An electron in a layer with a Coulomb-like wall potential, an electric field and a magnetic field: hypervirial bounds

In effective atomic units, H = −½ d²/dz² − 0.5/z + 5z + 8(z − 0.25)² acts in the 1D continuum region 0 < z < 1, with ψ = 0 on both walls. The electric force is 5, towards the left wall. A magnetic field B = 4 lies in the plane of the walls, and the momentum along them centres its parabola at z = 0.25. Use moments of the density to locate E, the lowest level, and its force on the wall at z = R = 1, meaning −∂E/∂R at fixed potential.

Bounds, including intermediate ones, are rounded outwards (lower ones down, upper ones up), and the e at which the search starts is rounded down. Gaps come from the printed numbers.

With z = x and e = 2E, u = ψ obeys −u″ + Qu = eu, where Q = −1/x + 1 + 2x + 16x². Let ∫u² dx = 1 and w = u′(1)². For g(0) = 0, the commutator with g∂ + ∂g gives ⟨Dg⟩ = g(1)w, where Dg = ½g‴ + 2(e − Q)g′ − Q′g. So
  g = x: w = 2e + ⟨1/x⟩ − 2 − 6⟨x⟩ − 64⟨x²⟩
  g = x²: w = 4e⟨x⟩ + 3 − 4⟨x⟩ − 10⟨x²⟩ − 96⟨x³⟩
  g = x³: w = 6e⟨x²⟩ + 3 + 5⟨x⟩ − 6⟨x²⟩ − 14⟨x³⟩ − 128⟨x⁴⟩
  g = x⁴: w = 8e⟨x³⟩ + 12⟨x⟩ + 7⟨x²⟩ − 8⟨x³⟩ − 18⟨x⁴⟩ − 160⟨x⁵⟩
  g = x⁵: w = 10e⟨x⁴⟩ + 30⟨x²⟩ + 9⟨x³⟩ − 10⟨x⁴⟩ − 22⟨x⁵⟩ − 192⟨x⁶⟩
  g = x⁶: w = 12e⟨x⁵⟩ + 60⟨x³⟩ + 11⟨x⁴⟩ − 12⟨x⁵⟩ − 26⟨x⁶⟩ − 224⟨x⁷⟩
  g = x⁷: w = 14e⟨x⁶⟩ + 105⟨x⁴⟩ + 13⟨x⁵⟩ − 14⟨x⁶⟩ − 30⟨x⁷⟩ − 256⟨x⁸⟩
If Dg > 0 inside and g(1) ≤ 0, the two sides have opposite signs, so no level has that e. Dg is linear in e, so checking two energies excludes all between. The windows below are placed knowing the levels, from local-energy bounds.

The terms 0.5 + z + 8z² are at least 0.5. Removing the wall at z = 1 lowers every level, to the Coulomb level n = 1, so E ≥ −0.5²/(2·1²) + 0.5 = 0.3750. The search therefore starts at e = 0.

g = 2x − 7x² + 4x³ has g(1) = −1 and
  x·Dg = e(4x − 28x² + 24x³) + 2 − 13x + 36x² − 82x³ + 616x⁴ − 512x⁵.
At e = 0 that is 2 − 13x + 36x² − 82x³ + 616x⁴ − 512x⁵, which stays above 0.85 on 0 < x < 1, coming closest near x = 0.15.
At e = 3 that is 2 − x − 48x² − 10x³ + 616x⁴ − 512x⁵, which stays above 0.49 on 0 < x < 1, coming closest near x = 0.24.
This excludes 0 ≤ e ≤ 3.

g = 2x − 10x² + 12x³ − 5x⁴ has g(1) = −1 and
  x·Dg = e(4x − 40x² + 72x³ − 40x⁴) + 2 + 2x + 28x² − 135x³ + 832x⁴ − 1446x⁵ + 800x⁶.
At e = 3 that is 2 + 14x − 92x² + 81x³ + 712x⁴ − 1446x⁵ + 800x⁶, which stays above 1.9 on 0 < x < 1, coming closest near x = 0.
At e = 6 that is 2 + 26x − 212x² + 297x³ + 592x⁴ − 1446x⁵ + 800x⁶, which stays above 0.55 on 0 < x < 1, coming closest near x = 0.32.
This excludes 3 ≤ e ≤ 6.

g = x − 2x² − 8x³ + 25x⁴ − 24x⁵ + 8x⁶ has g(1) = 0 and
  x·Dg = e(2x − 8x² − 48x³ + 200x⁴ − 240x⁵ + 96x⁶) + 1 − 32x + 262x² − 541x³ + 368x⁴ + 902x⁵ − 3568x⁶ + 4400x⁷ − 1792x⁸.
At e = 6 that is 1 − 20x + 214x² − 829x³ + 1568x⁴ − 538x⁵ − 2992x⁶ + 4400x⁷ − 1792x⁸, which stays above 0.4 on 0 < x < 1, coming closest near x = 0.07.
At e = 11 that is 1 − 10x + 174x² − 1069x³ + 2568x⁴ − 1738x⁵ − 2512x⁶ + 4400x⁷ − 1792x⁸, which stays above 0.1 on 0 < x < 1, coming closest near x = 0.42.
This excludes 6 ≤ e ≤ 11.

g = 5x − 182x² + 767x³ − 1046x⁴ + 328x⁵ + 290x⁶ − 162x⁷ has g(1) = 0 and
  x·Dg = e(10x − 728x² + 4602x³ − 8368x⁴ + 3280x⁵ + 3480x⁶ − 2268x⁷) + 5 + 1745x − 8019x² − 584x³ + 35454x⁴ − 96448x⁵ + 154558x⁶ − 68248x⁷ − 60100x⁸ + 41472x⁹.
At e = 22 that is 5 + 1965x − 24035x² + 100660x³ − 148642x⁴ − 24288x⁵ + 231118x⁶ − 118144x⁷ − 60100x⁸ + 41472x⁹, which stays above 0.79 on 0 < x < 1, coming closest near x = 0.63.
At e = 25 that is 5 + 1995x − 26219x² + 114466x³ − 173746x⁴ − 14448x⁵ + 241558x⁶ − 124948x⁷ − 60100x⁸ + 41472x⁹, which stays above 2 on 0 < x < 1, coming closest near x = 0.20.
This excludes 22 ≤ e ≤ 25.

Local-energy bounds show that the lowest level is the only one between e = 11 and 22, with the next Δ ≈ 30.3 higher. For each degree of g, linear programs extend chains of excluded windows inwards from those two values until the steps become small, each aimed part of the way to the known level and checked exactly. On what is left, any g with g(1) = 1 puts w between the extremes of Dg.
degree | new windows | e ≥ | e ≤ | gap/Δ | w ≥ | w ≤ | seconds
4 | 0 | 11 | 22 | 0.36 | 0 | 25 | 0.06
6 | 8 | 12.3 | 17.0 | 0.16 | 8.2 | 15.0 | 0.2
8 | 8 | 12.9 | 15.3 | 0.079 | 9.4 | 13.1 | 0.2
10 | 24 | 13.26 | 13.78 | 0.017 | 9.87 | 10.65 | 0.6
12 | 11 | 13.27 | 13.62 | 0.012 | 9.88 | 10.40 | 0.5
14 | 2 | 13.27 | 13.61 | 0.011 | 9.89 | 10.38 | 0.3
16 | 4 | 13.28 | 13.59 | 0.010 | 9.90 | 10.36 | 0.4
The best of these give 6.64 ≤ E ≤ 6.80, and the force w/(2R³) = w/2 lies between 4.95 and 5.18.

The eigenfunction has e ≈ 13.296, ⟨1/x⟩ ≈ 2.823, ⟨x⟩ ≈ 0.4470 and ⟨x²⟩ ≈ 0.2314 (uncertified), so the first relation reads w ≈ 26.592 + 2.823 − 2.000 − 2.682 − 14.810 ≈ 9.92.